Three charges in a plane, odd under reflection: a lower bound from the local energy, built term by term

Particles 1, 2 and 3 move in the xy plane with masses 1, 1 and 4 and charges −1, −1 and 4, and their centre of mass is at rest. The distances of 1 and 2 from 3 are a and b, and from each other u. Throughout, ∇² stands for Σ∇ᵢ²/mᵢ and ∇f·∇g for Σ∇ᵢf·∇ᵢg/mᵢ, summed over the moving particles. E is the lowest level with orbital angular momentum 0 whose spatial wave function is odd under y → −y. In units with ħ = 1, in which the Coulomb energy of unit charges at unit distance is 1,
  H = −∇²/2 + V, with V = −4/a − 4/b + 1/u.
A large variational calculation gives E ≈ −4.83296 (computed), and the continuum for this symmetry starts at −128/45 (the symmetry rules out s orbitals). The task is to prove a lower bound without a basis set.

The configurations are |a − b| ≤ u ≤ a + b. The cosines of the triangle's angles at 1, 2 and 3 are c₁ = (a² + u² − b²)/(2au), c₂ = (b² + u² − a²)/(2bu) and c = (a² + b² − u²)/(2ab). The Cartesian coordinates x₁, y₁, x₂, y₂ are measured from 3. The lowest state is unique and has no nodes beyond those that its symmetry forces, so it is χ times a function of a, b and u that is symmetric in a and b, where χ = x₁y₂ − y₁x₂. As ∇²χ = 0, ∇²(χf) = χΔf, where Δf = ∇²f + 2∇χ·∇f/χ. Then
  |∇a|² = 5/4, |∇b|² = 5/4, |∇u|² = 2, ∇a·∇b = c/4, ∇a·∇u = c₁, ∇b·∇u = c₂, Δa = 15/(4a), Δb = 15/(4b), Δu = 6/u.

The local energy of φ = χ exp(−S) is
  W = Hφ/φ = V + ΔS/2 − |∇S|²/2.
For any state ψ of this form, integration by parts gives ⟨ψ|H − W|ψ⟩ = ∫|∇ψ − ψ∇φ/φ|²/2 ≥ 0, so E ≥ inf W (Barta's inequality). Here S must be finite inside the region. It may have cusps, but no kink across a surface, which would add a delta function to W. W is concave in the coefficients of S, so optimizing them is a convex problem with one constraint for each configuration, and only a few constraints are active. Adding a multiple of f to S changes W at the rate Δf/2 − ∇S·∇f. It can raise the best bound by at most its coefficient times the sum of these rates, weighted by the active constraints' Lagrange multipliers. Limits are for ε → 0⁺. Where W diverges, the constraint is that its leading coefficient is not negative, and the rates are those of that coefficient. The rates use the printed coefficients. Multipliers and optimized values are only computed. The multipliers add up to 1, apart from those where W diverges, and negligible ones are left out. “Proved” means that W ≥ the bound, with its denominators cleared, was verified rigorously for all configurations by Bernstein subdivision. Proved bounds are rounded down, and the gaps and their percentages come from the bounds and E as printed.

Start with S = α(a + b) + βu, for which
  W = (15α − 32)/(8a) + (15α − 32)/(8b) + (3β + 1)/u − 5α²/4 − β² − α²c/4 − αβc₁ − αβc₂.
With β = 0 and α = 2.14, E ≥ −6.87 is proved, which leaves a gap of 2.0 to the computed E.
At the optimum, the active constraints are:
  (1) a = 1/ε + 1, b = 1, u = 1/ε (particle 1 far away, in line on the same side of 3): W → −3α²/2 − β² + 15α/8 − 4, multiplier 1
  (2) a = 1 + ε, b = ε, u = 1 (particle 2 at 3, in line on the same side of 3): εW → 15α/8 − 4, multiplier 2.4
Constraint (1) lies on a = 1/ε + b, u = 1/ε, where
  W → (15α − 32)/(8b) − 3α²/2 − β².

Each new term comes from a scan of simple ones, with constants sized from the variational wave function. Every candidate in turn is added, with all the coefficients roughly optimized, and one is picked by how much of the gap it closes, with a penalty for a long Δf. The other candidates shown are sampled afterwards, favouring those that gain, but leaving out any that beat it or nearly tie. Pairs of the candidates shown are tried too, though some may be skipped. A pair is kept only if it looks clearly better than those tried that include the term picked and have no tiny coefficient. The search also tries dropping a term that it added earlier, or changing any constant in it. These tries are reported only when they are adopted.

Round 1. About 130 candidates are tried for a term γf, including these:
  f = b²/(1 + a + u) + a²/(1 + b + u).
  f = au/(10 + a + b + u) + bu/(10 + a + b + u).
  f = ab/(a + b + u), Δf = 15a/(4b(a + b + u)) + 15b/(4a(a + b + u)) + c/(2(a + b + u)) − a(25 + 2c + 8c₂)/(4(a + b + u)²) − 6ab/(u(a + b + u)²) − b(25 + 2c + 8c₁)/(4(a + b + u)²) + ab(9 + c + 4c₁ + 4c₂)/(a + b + u)³.
  f = b²/(3 + a + u)² + a²/(3 + b + u)².
  f = ab/(a + b), Δf = (15a⁴ + 7a³b + 7ab³ − 2abu² + 15b⁴)/(4ab(a + b)³).
  f = a²/(3 + a + b + u) + b²/(3 + a + b + u).
  f = ln(1 + a² + u²) + ln(1 + b² + u²), Δf = 26/(1 + a² + u²) − 5a²/(1 + a² + u²)² − 8u²/(1 + a² + u²)² − 8auc₁/(1 + a² + u²)² + 26/(1 + b² + u²) − 5b²/(1 + b² + u²)² − 8u²/(1 + b² + u²)² − 8buc₂/(1 + b² + u²)².
With all the coefficients optimized again:
  f | rates at (1), (2) | weighted sum | best γ | bound
  b²/(1 + a + u) + a²/(1 + b + u) | −5.1, −0.47 | −6.2 | −0.44 | −5.61
  au/(10 + a + b + u) + bu/(10 + a + b + u) | −1.1, 0.14 | −0.76 | no gain (meaning under about 1% of what is left to gain)
  ab/(a + b + u) | −0.67, 0.94 | 1.6 | 0.79 | −5.86
  b²/(3 + a + u)² + a²/(3 + b + u)² | 0, −0.059 | −0.14 | no gain
  ab/(a + b) | −1.3, 1.9 | 3.3 | 0.37 | −5.81
  a²/(3 + a + b + u) + b²/(3 + a + b + u) | −2.1, −0.075 | −2.3 | −1.1 | −5.31
  ln(1 + a² + u²) + ln(1 + b² + u²) | 0, 0 | 0 | no gain
Keep a²/(3 + a + b + u) + b²/(3 + a + b + u), so that S = α(a + b) + βu + γ(a²/(3 + a + b + u) + b²/(3 + a + b + u)).
With γ = −1.1, β = 0.06 and α = 2.144, E ≥ −5.32 is proved, which leaves a gap of 0.49.
At the optimum, the active constraints are:
  (1) a = 0.98, b = 0.16, u = 0.82 (in line on the same side of 3): multiplier 0.4
  (2) a = 1/ε² + 0.5/ε, b = 0.5/ε, u = 1/ε² + 1/ε (both far away, in line on opposite sides of 3): W → −α² − 2αβ − β² − 3γ²/8, multiplier 0.36
  (3) a = 1/ε² + 1/ε, b = 1/ε, u = 1/ε² (both far away, in line on the same side of 3): W → −3α²/2 − 3αγ/4 − β² − βγ/2 − 5γ²/32, multiplier 0.24

Round 2. About 130 candidates are tried for a term δf, including these:
  f = (a − u)/(3 + a + u) + (b − u)/(3 + b + u).
  f = (a − u)/(1 + a + u) + (b − u)/(1 + b + u).
  f = ln(2 + a + b − u), Δf = 15/(4a(2 + a + b − u)) + 15/(4b(2 + a + b − u)) − 6/(u(2 + a + b − u)) − (9 + c − 4c₁ − 4c₂)/(2(2 + a + b − u)²).
  f = (a − u)²/(1 + a + u) + (b − u)²/(1 + b + u).
  f = (a − b)²/(5 + a + b), Δf = 15(a − b)/(2a(5 + a + b)) − 15(a − b)/(2b(5 + a + b)) + (5 − c)/(5 + a + b) − 15(a − b)²/(4a(5 + a + b)²) − 15(a − b)²/(4b(5 + a + b)²) + (5 + c)(a − b)²/(5 + a + b)³.
  f = ln(5 + a² + u²) + ln(5 + b² + u²), Δf = 26/(5 + a² + u²) − 5a²/(5 + a² + u²)² − 8u²/(5 + a² + u²)² − 8auc₁/(5 + a² + u²)² + 26/(5 + b² + u²) − 5b²/(5 + b² + u²)² − 8u²/(5 + b² + u²)² − 8buc₂/(5 + b² + u²)².
With all the coefficients optimized again:
  f | rates at (1), (2), (3) | weighted sum | best δ | bound
  (a − u)/(3 + a + u) + (b − u)/(3 + b + u) | 0.83, 0, 0 | 0.33 | 0.21 | −5.27
  (a − u)/(1 + a + u) + (b − u)/(1 + b + u) | 3.1, 0, 0 | 1.2 | 0.30 | −5.15
  ln(2 + a + b − u) | 1.3, 0, 0 | 0.52 | 0.077 | −5.29
  (a − u)²/(1 + a + u) + (b − u)²/(1 + b + u) | −2.3, 4.7, 9.5 | 3.1 | 0.14 | −5.06
  (a − b)²/(5 + a + b) | −2.4, 7.7, 6.5 | 3.4 | 0.13 | −5.12
  ln(5 + a² + u²) + ln(5 + b² + u²) | 3.1, 0, 0 | 1.2 | 0.31 | −5.03
Keep ln(5 + a² + u²) + ln(5 + b² + u²), so that S = α(a + b) + βu + γ(a²/(3 + a + b + u) + b²/(3 + a + b + u)) + δ(ln(5 + a² + u²) + ln(5 + b² + u²)).
With δ = 0.3, γ = −1.4, β = −0.08 and α = 2.144, E ≥ −5.05 is proved, which leaves a gap of 0.22.
At the optimum, the active constraints are:
  (1) a = 1.33, b = 0.69, u = 1.5 (90° apart as seen from 3): multiplier 0.81
  (2) a = 0.68, b = 0.15, u = 0.53 (in line on the same side of 3): multiplier 0.11
  (3) a = 1/ε² + 1/ε, b = 1/ε, u = 1/ε² (both far away, in line on the same side of 3): W → −3α²/2 − 3αγ/4 − β² − βγ/2 − 5γ²/32, multiplier 0.07
  (4) a = 1/ε² + 0.5/ε, b = 0.5/ε, u = 1/ε² + 1/ε (both far away, in line on opposite sides of 3): W → −α² − 2αβ − β² − 3γ²/8, multiplier 0.01

Round 3. About 130 candidates are tried for a term ηf, including these:
  f = ab/(a + b + u).
  f = ab/(0.5 + a + b)², Δf = 15a/(4b(0.5 + a + b)²) + 15b/(4a(0.5 + a + b)²) + c/(2(0.5 + a + b)²) − a(25 + 2c)/(2(0.5 + a + b)³) − b(25 + 2c)/(2(0.5 + a + b)³) + 3ab(5 + c)/(0.5 + a + b)⁴.
  f = u²/(0.5 + a + b), Δf = 16/(0.5 + a + b) − 15u²/(4a(0.5 + a + b)²) − 15u²/(4b(0.5 + a + b)²) − 4u(c₁ + c₂)/(0.5 + a + b)² + u²(5 + c)/(0.5 + a + b)³.
  f = (b − u)/(0.3 + a) + (a − u)/(0.3 + b).
  f = u²/(1 + a + b + u), Δf = 16/(1 + a + b + u) − 15u²/(4a(1 + a + b + u)²) − 15u²/(4b(1 + a + b + u)²) − 2u(7 + 2c₁ + 2c₂)/(1 + a + b + u)² + u²(9 + c + 4c₁ + 4c₂)/(1 + a + b + u)³.
With all the coefficients optimized again:
  f | rates at (1), (2), (3), (4) | weighted sum | best η | bound
  ab/(a + b + u) | −0.16, 3.9, −1.6, −1.6 | 0.17 | 0.26 | −5.001
  ab/(0.5 + a + b)² | −0.12, 2.2, 0, 0 | 0.14 | 0.18 | −5.023
  u²/(0.5 + a + b) | −0.25, 5.0, 7.1, −4.1 | 0.80 | 0.18 | −4.944
  (b − u)/(0.3 + a) + (a − u)/(0.3 + b) | 0.65, −20, 0, 0 | −1.7 | −0.0085 | −5.023
  u²/(1 + a + b + u) | −0.27, 2.4, 2.0, −2.1 | 0.16 | 0.52 | −4.982
Keep u²/(0.5 + a + b), so that S = α(a + b) + βu + γ(a²/(3 + a + b + u) + b²/(3 + a + b + u)) + δ(ln(5 + a² + u²) + ln(5 + b² + u²)) + ηu²/(0.5 + a + b).
With η = 0.18, δ = 0.23, γ = −1.16, β = −0.264 and α = 2.19, E ≥ −4.947 is proved, which leaves a gap of 0.11.
At the optimum, the active constraints are:
  (1) a = 1.78, b = 0.65, u = 1.85 (86° apart as seen from 3): multiplier 0.6
  (2) a = 0.85, b = 0.26, u = 0.59 (in line on the same side of 3): multiplier 0.22
  (3) a = 1.85, b = 0.35, u = 2.2 (in line on opposite sides of 3): multiplier 0.1
  (4) a = 1/ε² + 0.5/ε, b = 0.5/ε, u = 1/ε² + 1/ε (both far away, in line on opposite sides of 3): W → −α² − 2αβ − 2αη − β² − 2βη − 3γ²/8 − η², multiplier 0.08

Round 4. About 120 candidates are tried for a term ζf, including these:
  f = b²/(a + u) + a²/(b + u), Δf = 10/(a + u) − 15b²/(4a(a + u)²) − 6b²/(u(a + u)²) − b(c + 4c₂)/(a + u)² + b²(13 + 8c₁)/(2(a + u)³) + 10/(b + u) − 15a²/(4b(b + u)²) − 6a²/(u(b + u)²) − a(c + 4c₁)/(b + u)² + a²(13 + 8c₂)/(2(b + u)³).
  f = ab/(a + b + u).
  f = (a − b)²/(5 + a + b)², Δf = 15(a − b)/(2a(5 + a + b)²) − 15(a − b)/(2b(5 + a + b)²) + (5 − c)/(5 + a + b)² − 15(a − b)²/(2a(5 + a + b)³) − 15(a − b)²/(2b(5 + a + b)³) + 3(5 + c)(a − b)²/(5 + a + b)⁴.
  f = (a − u)/(3 + a + u) + (b − u)/(3 + b + u).
  f = (a − b)²/(5 + a + b)³, Δf = 15(a − b)/(2a(5 + a + b)³) − 15(a − b)/(2b(5 + a + b)³) + (5 − c)/(5 + a + b)³ − 45(a − b)²/(4a(5 + a + b)⁴) − 45(a − b)²/(4b(5 + a + b)⁴) + 6(5 + c)(a − b)²/(5 + a + b)⁵.
With all the coefficients optimized again:
  f | rates at (1), (2), (3), (4) | weighted sum | best ζ | bound
  b²/(a + u) + a²/(b + u) | −0.25, −8.2, 0.80, 4.7 | −1.5 | −0.034 | −4.913
  ab/(a + b + u) | −0.083, 1.3, 0.97, −1.5 | 0.21 | 0.38 | −4.894
  (a − b)²/(5 + a + b)² | −0.010, −0.11, −0.18, 0 | −0.048 | −1.5 | −4.906
  (a − u)/(3 + a + u) + (b − u)/(3 + b + u) | 0.15, −1.4, 1.3, 0 | −0.088 | −0.43 | −4.921
  (a − b)²/(5 + a + b)³ | −0.00049, −0.018, −0.026, 0 | −0.0069 | −9.6 | −4.908
Keep ab/(a + b + u), so that S = α(a + b) + βu + γ(a²/(3 + a + b + u) + b²/(3 + a + b + u)) + δ(ln(5 + a² + u²) + ln(5 + b² + u²)) + ηu²/(0.5 + a + b) + ζab/(a + b + u).
With ζ = 0.38, η = 0.18, δ = 0.19, γ = −0.95, β = −0.222 and α = 2.0463, E ≥ −4.895 is proved, which leaves a gap of 0.062.

So far, S = 2.0463(a + b) − 0.222u − 0.95(a²/(3 + a + b + u) + b²/(3 + a + b + u)) + 0.19(ln(5 + a² + u²) + ln(5 + b² + u²)) + 0.18u²/(0.5 + a + b) + 0.38ab/(a + b + u)
gives E ≥ −4.895. The gap is 3.0% of the first one, and 3.1% of the binding energy. Optimized, all the terms give −4.894, and leaving out one that was added earlier would give:
  without a²/(3 + a + b + u) + b²/(3 + a + b + u): −5.84
  without ln(5 + a² + u²) + ln(5 + b² + u²): −4.992
  without u²/(0.5 + a + b): −5.001

The search went further. Those steps are left out, as each gained little or was not proved, but they did lead to a better bound. The best one proved is E ≥ −4.887, which leaves a gap of 0.054, and comes from
  S = 2.056(a + b) − 0.218u − 0.88(a²/(3 + a + b + u) + b²/(3 + a + b + u)) + 0.17(ln(5 + a² + u²) + ln(5 + b² + u²)) + 0.186u²/(0.5 + a + b) + 0.28ab/(a + b + u) − 0.027 ln(2 + (a − b)²).